Second-order bounds on the valence s population of Ge in germane

Germane, GeH₄, is a regular tetrahedron with twofold axes x, y and z. It has Ge–H = 1.54 Å. Ĥ is the Coulomb Hamiltonian of 8 electrons (28 more are frozen) in 8 orbitals: 4a₁² 4t₂⁶ of Hartree–Fock (RHF) in cc-pVDZ, and the 4 virtual combinations closest to the STO-3G space. Its rounded integrals define a finite-basis problem, not the continuum one. Energies are in Eh, with totals counted from E(RHF) = −2077.643 Eh. The Fock levels are 4a₁ −0.738 (59% on Ge), 4t₂ −0.471 (60% on H), 5a₁ 0.384 (60% on H) and 5t₂ 0.431 (61% on Ge). Percentages are uncertified weights of orbitals on sets of like atoms and, below, of vectors in excitations i → a of the RHF determinant (only the largest are listed).

ψ is the lowest of 468 ¹A states (in D₂), and A is the valence s population of Ge, the number of electrons in that atomic orbital. Operators are projected on these states. Atomic orbitals are the valence STO-3G functions, projected on the active orbitals and Löwdin-orthogonalized. Enclose ⟨A⟩ in ψ with a width quadratic in the error of the trial states φ: the normalized Møller–Plesset wavefunctions through a given order. A sharp floor under the second level may be used. Bounds are rounded outwards. Widths are taken from the printed bounds; other table entries, intermediate steps and diagnostics use unrounded values.

As exceptions, shares of the width and ratios quoted in the text come from the printed numbers. The bound s on the sine of φ's angle to ψ is rounded up.

The one-electron matrix of A has the rounded eigenvalues 0 (×7), 1. Filling the unrounded ones from either end with 4 pairs gives A₋ = 0 ≤ A ≤ A₊ = 2. The second ¹A level (87% 4t₂ → 5t₂), rounded down, is β = 0.531. A verified Cholesky factorization of Ĥ − β plus a rank-one term proves that only ψ lies below it (this step needs the whole matrix, and is not timed below). Let E and a be the means in φ, r = (Ĥ − E)φ, σ = ‖r‖ and f = (A − a)φ. By Temple and Eckart, the sine of φ's angle to ψ is at most s = σ/√(σ² + (β − E)²).

For x ⊥ φ, subtracting [Ĥ, |x⟩⟨φ| − |φ⟩⟨x|] from A leaves ⟨A⟩ unchanged since ψ is an eigenstate (the hypervirial theorem). In φ, the mean becomes a′ = a − 2⟨r, x⟩ and the spread ρ = ‖f − Kx‖, where K is Ĥ − E projected off φ. Splitting ψ along and across φ then puts ⟨A⟩ between a′ ∓ 2sρ + s²(A∓ − a′ ∓ 2σ‖x‖), and solving Kx ≈ f removes the term linear in s.

Order 3 has E = −0.0532 and σ = 0.02027, so s = 0.02027/√(0.02027² + 0.5842²) ≈ 0.0347. It has a = 1.20808, ‖f‖ = 0.6756 and ⟨r, f⟩ = −0.000447. On f, K has mean 0.86067 and root mean square 0.88584, so the best multiple is x = (0.86067/0.88584²) f = 1.10 f, with ρ = 0.6756×√(1 − (0.86067/0.88584)²) ≈ 0.160. With x minimizing ρ among m vectors f, Kf, …:
m | ms | ρ | ‖x‖ | a′ | 2sρ | lower | upper
0 | – | 0.676 | 0 | 1.20808 | 0.0468 | 1.159 | 1.256
1 | 4 | 0.160 | 0.741 | 1.20906 | 0.0111 | 1.196 | 1.222
2 | 11 | 0.0461 | 0.815 | 1.20914 | 0.00319 | 1.2044 | 1.2134
4 | 21 | 0.00803 | 0.826 | 1.20921 | 0.000557 | 1.2071 | 1.2108
8 | 31 | 0.000381 | 0.827 | 1.20917 | 2.64×10⁻⁵ | 1.2076 | 1.2102
16 | 42 | 1.25×10⁻⁷ | 0.827 | 1.20917 | 8.70×10⁻⁹ | 1.2076 | 1.2102

At m = 8 the bounds are 1.20917 − 2.64×10⁻⁵ − 0.00120×(1.209 + 0.034) and 1.20917 + 2.64×10⁻⁵ + 0.00120×(0.791 + 0.034). The two terms in ρ are then 2.0% of the width, against 96% at m = 0. The last x is 91% 4a₁ → 5a₁, and its largest contributions to a′ − a are −0.00092 (4a₁ 4t₂ → 5a₁ 5t₂), 0.00091 (4t₂² → 5a₁ 5t₂) and 0.00074 (4t₂² → 5a₁²).

Diagonalization gives 1.2091753, from which these errors are counted. Each row uses the first m within 15% of its best width, and the last column divides its width by 0.0119, the distance from RHF's 1.1973 to the uncertified true 1.2092 (A₋ or A₊ marks a bound no better than that):
φ | dimension | σ | s | error of a | of the last a′ | width at m = 0 | m used | lower | upper | relative width
RHF | 1 | 0.254 | 0.432 | −0.012 | −0.0021 | 1.7 | 4 | 0.88 | 1.45 | 48
order 1 | 45 | 0.0961 | 0.165 | −0.010 | −0.00014 | 0.51 | 4 | 1.168 | 1.239 | 6.0
order 2 | 319 | 0.0429 | 0.0734 | −0.0036 | −4.2×10⁻⁵ | 0.22 | 8 | 1.202 | 1.214 | 1.0
order 3 | 463 | 0.0203 | 0.0347 | −0.0011 | −6.7×10⁻⁶ | 0.097 | 8 | 1.2076 | 1.2102 | 0.22
order 4 | 468 | 0.00969 | 0.0166 | −0.00025 | −2.7×10⁻⁷ | 0.046 | 8 | 1.20882 | 1.20941 | 0.050
order 6 | 468 | 0.00220 | 0.00377 | 6.2×10⁻⁵ | 1.4×10⁻⁷ | 0.011 | 8 | 1.209156 | 1.209189 | 0.0028
order 8 | 468 | 0.000495 | 0.000847 | 4.0×10⁻⁵ | 1.3×10⁻⁸ | 0.0024 | 16 | 1.2091744 | 1.2091760 | 0.00013

From order 1 to order 8, s falls 190-fold, the plain width 210-fold and the corrected one 44000-fold. The RHF value, 1.197295904, is first excluded by order 2, and order 8 proves that correlation in this space raises ⟨A⟩ by 0.0118784 to 0.0118801. Of the uncertified shift, 0.0119, changes of occupation (chiefly 4a₁ −0.014, 4t₂ −0.077, 5a₁ +0.032 and 5t₂ +0.059) supply 0.0045. The other 0.0074 is off-diagonal, A_pq times the density matrix, with its largest term from 4a₁–5a₁ (2×0.490×0.00756 ≈ 0.0074).

Changing Ge–H from 1.54 Å, with new orbitals, order 8 gives:
Ge–H | RHF | range | s | m | ρ | a′ | lower | upper
1.30 Å | 1.04 | [0, 2] | 0.00036 | 16 | 3.3×10⁻⁸ | 1.0509366 | 1.0509364 | 1.0509368
1.80 Å | 1.345 | [0, 2] | 0.0023 | 16 | 3.4×10⁻⁷ | 1.358514 | 1.358506 | 1.358518
2.10 Å | 1.515 | [0, 2] | 0.0073 | 16 | 4.8×10⁻⁷ | 1.53247 | 1.53238 | 1.53250
2.50 Å | 1.733 | [0, 2] | 0.031 | 8 | 0.0021 | 1.7581 | 1.7563 | 1.7585

So ⟨A⟩ rises at each step from 1.30 Å to 2.50 Å.